Handy–Bessis bounds for the potential 4/r³ − 0.25r − 0.1r⁴ + r⁶ (three dimensions, ℓ = 3)

A particle in three dimensions has H = ½p² + V(r), with V = 4/r³ − 0.25r − 0.1r⁴ + r⁶ and ħ = m = 1. Its angular momentum is ℓ = 3. Bound the lowest level of this sector, E₀.

Bounds, including derived ones, are rounded outwards (lower ones down, upper ones up). Widths and widening factors come from the printed numbers.

The reduced radial function u obeys −0.5u″ + Uu = Eu, with U = 4r⁻³ + 6r⁻² − 0.25r − 0.1r⁴ + r⁶, and vanishes at the origin faster than any power. The lowest state has no node, so μₜ = ∫rᵗu dr are the moments of a positive measure. For a test function h, (H − E)h = R with
  R = −0.5h″ + (r⁶ − 0.1r⁴ − 0.25r + 6r⁻² + 4r⁻³ − E)h.
At E = E₀, ∫Ru dr = 0. Taking h = rᵗ for any integer t gives
  μₜ₊₆ − 0.1μₜ₊₄ − 0.25μₜ₊₁ − Eμₜ − 0.5(t + 3)(t − 4)μₜ₋₂ + 4μₜ₋₃ = 0
With μ₀ = 1, in terms of E, μ₁, μ₋₁, μ₂, μ₋₂, μ₃, μ₋₃, μ₄ and μ₋₄,
  μ₆ = E + 0.25μ₁ − 6μ₋₂ − 4μ₋₃ + 0.1μ₄
  μ₅ = 0.25 + Eμ₋₁ + 0.1μ₃ − 5μ₋₃ − 4μ₋₄
  μ₇ = 0.025 + Eμ₁ − 6μ₋₁ + 0.1Eμ₋₁ + 0.25μ₂ − 4μ₋₂ + 0.01μ₃ − 0.5μ₋₃ − 0.4μ₋₄
  μ₋₅ = (5μ₋₁ + 2μ₂ + 20Eμ₋₂ − 20μ₄ − 60μ₋₄)/80

Their Hankel matrix must be positive, also when weighted by r. Where that fails, some h has R > 0, which the integral above forbids at E₀. The table has the best bounds found as more moments are used, each with an exactly checked h. Diagonalization guides the search for E. The interval's width is relative to the first excitation energy in this sector, E₁ − E₀ ≈ 11.4.

moments | matrix size | E₀ | width | seconds
r⁻⁶ to r⁴ | 6 | ≥ 6.7 | — | 0.03
r⁻⁷ to r⁵ | 7 | ≥ 9.4 | — | 0.03
r⁻⁸ to r⁶ | 8 | [9.7, 527.9] | 45 | 0.08
r⁻⁹ to r⁷ | 9 | [10.0, 60.5] | 4.4 | 0.08
r⁻¹¹ to r⁹ | 11 | [13.1, 20.8] | 0.68 | 0.1
r⁻¹³ to r¹¹ | 13 | [13.4, 14.73] | 0.12 | 0.2
r⁻¹⁵ to r¹³ | 15 | [14.15, 14.50] | 0.031 | 0.2
r⁻¹⁷ to r¹⁵ | 17 | [14.20, 14.277] | 0.0068 | 0.3
r⁻²¹ to r¹⁹ | 21 | [14.2519, 14.2555] | 3.2×10⁻⁴ | 0.7

With moments from r⁻¹⁵ to r¹³: leaving out the matrix weighted by r widens the interval to [12.8, 15.1], by a factor of 6.6.

Let E* be the lowest level for ℓ = 4. With test functions h,
  R = −0.5h″ + (r⁶ − 0.1r⁴ − 0.25r + 10r⁻² + 4r⁻³ − E)h
  μₜ₊₆ − 0.1μₜ₊₄ − 0.25μₜ₊₁ − Eμₜ − 0.5(t + 4)(t − 5)μₜ₋₂ + 4μₜ₋₃ = 0
  μ₆ = E + 0.25μ₁ − 10μ₋₂ − 4μ₋₃ + 0.1μ₄
  μ₅ = 0.25 + Eμ₋₁ + 0.1μ₃ − 9μ₋₃ − 4μ₋₄
  μ₇ = 0.025 + Eμ₁ − 10μ₋₁ + 0.1Eμ₋₁ + 0.25μ₂ − 4μ₋₂ + 0.01μ₃ − 0.9μ₋₃ − 0.4μ₋₄
Moments from r⁻²¹ to r¹⁹ put E* in [17.2802, 17.2848], and E* − E₀ in [3.0247, 3.0329].